Ground state of 4 logarithmic charges on the real line beside 1 fixed charge

4 classical unit charges move on the real line, with the pair energy −ln|x − x′|. Each also has the energy U(x) = x²/2 − 3x − 2 ln|x|, from a displaced harmonic trap and a charge 2 fixed at 0. Find the lowest energy E₀, and how many charges lie on each side of 0.

Bounds, including the cost of any other n, are rounded outwards (lower ones down, upper ones up). Gaps come from the printed bounds.

With the order fixed, and the number n of charges left of 0, every term is convex, so the energy lies above its tangent plane and a stationary point is that sector's minimum. Following Stieltjes, let y = Π(x − x_i). The force on x_i from the other mobile charges is y″/(2y′), and must equal U′ = x − 3 − 2/x. So xy″ + (−2x² + 6x + 4)y′ vanishes at all 4 zeros of y, and is a multiple of y. The leading power fixes the factor as −8x + λ, with λ still free.

Moving −8xy to the left leaves a tridiagonal eigenvalue problem for λ:
1 ↦ 8x
x ↦ 6x² + 6x + 4
x² ↦ 4x³ + 12x² + 10x
x³ ↦ 2x⁴ + 18x³ + 18x²
x⁴ ↦ 24x⁴ + 28x³
The leading minors of λ minus this matrix, by the three-term recursion, are
λ
λ² − 6λ − 32
λ³ − 18λ² − 20λ + 384
λ⁴ − 36λ³ + 232λ² + 1176λ − 4608
λ⁵ − 60λ⁴ + 1040λ³ − 3384λ² − 31712λ + 89088

The last has 5 real roots. Each gives a y with a different n, as isolating its zeros in interval arithmetic shows, so every sector is covered. Σx and E use the unrounded zeros.
λ | Σx | zeros | n | E, at least
−4.932 | 14.466 | 2.113, 3.116, 4.087, 5.15 | 0 | −27.096386
2.582 | 10.709 | −0.673, 2.684, 3.782, 4.916 | 1 | −21.5395
11.094 | 6.453 | −1.028, −0.431, 3.317, 4.595 | 2 | −12.3607
20.511 | 1.744 | −1.328, −0.724, −0.309, 4.105 | 3 | 0.6010
30.744 | −3.372 | −1.596, −0.989, −0.552, −0.236 | 4 | 17.6374
Each sector attains its E, so −27.096386 ≤ E₀ ≤ −27.096385, with n = 0. Any other n costs at least 5.5 more. For n = 0, y ≈ x⁴ − 14.47x³ + 75.93x² − 170.9x + 138.6.

Cluster bounds, for comparison. Averaging over all subsets of m charges, E is 12/(m(m − 1)) times the mean energy of a subset in the weaker field tU, with t = (m − 1)/3. The same equation gives a subset's minimum. The last column is the gap per pair, relative to the unit coupling.
m | t | best positions | minimum | factor | lower bound | gap
2 | 1/3 | 2.481, 4.746 | −4.90857 | 6 | −29.452 | 39%
3 | 2/3 | 2.243, 3.598, 5.007 | −13.94250 | 2 | −27.885 | 13%